A Landau-level droplet of ten spin-polarized fermions at L = 58 with Coulomb repulsion: bounds from smaller clusters

Ten spin-polarized fermions in the plane are restricted to one Landau level, with orbitals of angular momentum 0, 1, 2, … and total angular momentum L = 58, which leaves 97 states. A pair of relative angular momentum m (odd) has the energy V_m = (2m − 1)!!/(2m)!!, which is 1/r in the lowest level, scaled. Bound the least interaction energy E.

Bounds are rounded outwards (lower ones down, upper ones up), the certificate's constant down, and the first term of each S(x) up. Gaps come from the printed numbers.

The energy is Σ V_m n_m, where n_m ≥ 0 is the mean number of pairs with that m, so conditions on the n_m bound it from below. The m of the 45 pairs sum to 10/2 times the part of L that isn't in the centre of mass, so Σ m n_m ≤ 10·58/2 = 290, a mean m ≤ 58/9. The optimum, on the convex hull of V_m, is n₅ = 12.5 and n₇ = 32.5, with V₅ = 63/256 and V₇ = 429/2048, so E ≥ 12.5·(63/256) + 32.5·(429/2048) → 9.88.

The guiding-centre structure factor at wave number √x is a mean square. Averaged over directions, that says S(x) = 5 exp(x/2) + Σ n_m L_m(x) ≥ 0, with Laguerre's L_m. With the first term rounded up, that optimum has S(0.5) ≈ 6.43 + 12.5·(−0.446) + 32.5·(−0.518) ≈ −16.0. Imposing it at 19 points up to x = 5 gives 12.12, at n₁ ≈ 5.32, n₃ ≈ 18.48, n₇ ≈ 2.15, n₉ ≈ 11.43, n₁₃ ≈ 1.46 and n₁₅ ≈ 6.15 (rounded afterwards). The rounded certificate is V_m ≥ 0.4467 − 0.0211 m + 0.0994 L_m(0.5) + 0.12 L_m(0.6) + 0.0253 L_m(1.5) + 0.011 L_m(2) for m = 1, 3, …, 57, so E ≥ 45·0.4467 − 0.0211·290 − 0.0994·6.43 − 0.12·6.75 − 0.0253·10.59 − 0.011·13.6 ≥ 12.11. The unrounded certificate, which isn't printed, proves the stronger 12.12.

Clusters give another bound. Let e_k(M) be the least energy of k particles with angular momentum M. Any k of the ten have the same energy per pair as the whole, and a mean internal M ≤ 58(k − 1)/9, so the lower convex hull of e_k over all M ≤ 58 bounds that energy. Only M near the mean are listed, but the hull also takes in the others, bounded by diagonalization or by the hull for k − 1.
k = 3, mean M ≤ 116/9: for M = 8 to 17, e₃ ≥ 0.9651, 0.8085, 0.8085, 0.7785, 0.6986, 0.6986, 0.6823, 0.6234, 0.6234, 0.6117. The hull rests on M = 12 and 15, so E ≥ (45/3)·[(19/27)·0.6986 + (8/27)·0.6234] ≥ 10.14.
k = 4, mean M ≤ 58/3: for M = 15 to 24, e₄ ≥ 1.6933, 1.6519, 1.6131, 1.4733, 1.4733, 1.4423, 1.4038, 1.3289, 1.3289, 1.305. The hull rests on M = 18 and 22, so E ≥ (45/6)·[(2/3)·1.4733 + (1/3)·1.3289] ≥ 10.68.
k = 5, mean M ≤ 232/9: for M = 21 to 30, e₅ ≥ 2.8624, 2.7417, 2.7221, 2.6774, 2.5357, 2.5227, 2.4924, 2.4533, 2.4124, 2.2875. The hull rests on M = 25 and 30, so E ≥ (45/10)·[(38/45)·2.5357 + (7/45)·2.2875] ≥ 11.23.

From above, the best single configuration, in the orbitals 1, 2, 3, 4, 5, 6, 7, 9, 10, 11, has n₁, n₃, …, n₁₅ ≈ 10.50, 7.60, 6.37, 5.74, 4.83, 3.64, 2.60, 1.75 and, from all its unrounded n_m, E ≤ 12.82. Diagonalization gives 9.43, 8.80, 6.92, 5.94, 4.13, 2.83, 2.25, 1.88 and E ≤ 12.65.
bound | largest matrix | E ≥ | gap/12.65 | time
pairs | 1 | 9.88 | 22% | –
pairs and S(x) | 1 | 12.12 | 4.2% | 50 ms
k = 3 | 24 | 10.14 | 20% | 20 ms
k = 4 | 136 | 10.68 | 16% | 50 ms
k = 5 | 674 | 11.23 | 11% | 0.6 s

For L = 55 to 60, the best of these methods, rerun at each L, put E in [12.46, 12.91], [12.34, 12.90], [12.22, 12.76], [12.12, 12.65], [12.02, 12.51], [11.93, 12.41].